Contact wells on a line

(a) A particle on the line has H = −d²/dx² − Σgᵢδ(x − xᵢ) (ħ²/2m = 1), with g = (3, 3/2, 1, 1/2, 2) at the points 0, 2, 3, 4, 5. Enclose the lowest energy E₀.
(b) As in (a), with g = (3, 3/2, 1, 3, 2).

Bounds are rounded outwards (lower ones down, upper ones up). Gaps and percentages come from the rounded numbers as printed.

(a) At fixed values v on the wells, the least ∫(ψ′² + κ²ψ²) is κv·Mv. A stretch of length L adds coth κL to M's diagonal at both ends and −1/sinh κL between them, and a half-line adds 1. So E₀ ≥ −κ² exactly when κM − diag g ≥ 0, and as no off-diagonal entry is positive it is enough that κ(Mv)ᵢ ≥ gᵢvᵢ for one positive v. Rational e^κ makes M rational.

κ = ln 5 gives (coth, 1/sinh) = (13/12, 5/12) for L = 1 and (313/312, 25/312) for L = 2. With v = (1, 1, 1, 1, 1),
  (25/13) ln 5 ≥ 3, as (Mv)₁ = 625/312 − 25/312 = 25/13
  (62/39) ln 5 ≥ 3/2, as (Mv)₂ = −25/312 + 217/104 − 5/12 = 62/39
  (4/3) ln 5 ≥ 1, as (Mv)₃ = −5/12 + 13/6 − 5/12 = 4/3
  (4/3) ln 5 ≥ 1/2, as (Mv)₄ = −5/12 + 13/6 − 5/12 = 4/3
  (5/3) ln 5 ≥ 2, as (Mv)₅ = −5/12 + 25/12 = 5/3
so E₀ ≥ −ln²5 > −2.60.

κ = ln 4 gives (coth, 1/sinh) = (17/15, 8/15) for L = 1 and (257/255, 32/255) for L = 2. Then v = (1, 0, 0, 0, 0) has Mv = (512/255, −32/255, 0, 0, 0), and κv·Mv = (512/255) ln 4 < 3 = Σgv². So E₀ ≤ −ln²4 < −1.92.

So −2.60 ≤ E₀ ≤ −1.92, a gap of 30% of |E₀|. Numerically (uncertified) E₀ ≈ −2.262. On the same scale the lower bound misses it by 15%, and the upper by 15%.

(b) κ = ln 8 gives (coth, 1/sinh) = (65/63, 16/63) for L = 1 and (4097/4095, 128/4095) for L = 2. With v = (1, 1, 1, 1, 1),
  (128/65) ln 8 ≥ 3, as (Mv)₁ = 8192/4095 − 128/4095 = 128/65
  (1022/585) ln 8 ≥ 3/2, as (Mv)₂ = −128/4095 + 2774/1365 − 16/63 = 1022/585
  (14/9) ln 8 ≥ 1, as (Mv)₃ = −16/63 + 130/63 − 16/63 = 14/9
  (14/9) ln 8 ≥ 3, as (Mv)₄ = −16/63 + 130/63 − 16/63 = 14/9
  (16/9) ln 8 ≥ 2, as (Mv)₅ = −16/63 + 128/63 = 16/9
so E₀ ≥ −ln²8 > −4.33.

κ = ln(11/2) gives (coth, 1/sinh) = (125/117, 44/117) for L = 1 and (14657/14625, 968/14625) for L = 2. With v = (1, 1, 1, 2, 1),
  (242/125) ln(11/2) ≥ 3, as (Mv)₁ = 29282/14625 − 968/14625 = 242/125
  (2646/1625) ln(11/2) ≥ 3/2, as (Mv)₂ = −968/14625 + 10094/4875 − 44/117 = 2646/1625
  (118/117) ln(11/2) ≥ 1, as (Mv)₃ = −44/117 + 250/117 − 88/117 = 118/117
  (412/117) ln(11/2) ≥ 6, as (Mv)₄ = −44/117 + 500/117 − 44/117 = 412/117
  (154/117) ln(11/2) ≥ 2, as (Mv)₅ = −88/117 + 242/117 = 154/117
so E₀ ≥ −ln²(11/2) > −2.91.

κ = ln 5 gives (coth, 1/sinh) = (13/12, 5/12) for L = 1 and (313/312, 25/312) for L = 2. Then v = (0, 0, 1, 4, 2) has Mv = (0, −5/12, 1/2, 89/12, 5/2), and κv·Mv = (1/2 + 89/3 + 5) ln 5 < 1 + 48 + 8 = Σgv². So E₀ ≤ −ln²5 < −2.59.

So −2.91 ≤ E₀ ≤ −2.59, a gap of 12% of |E₀|. Numerically (uncertified) E₀ ≈ −2.646. On the same scale the lower bounds −4.33 and −2.91 miss it by 64% and 10%, and the upper by 2.1%.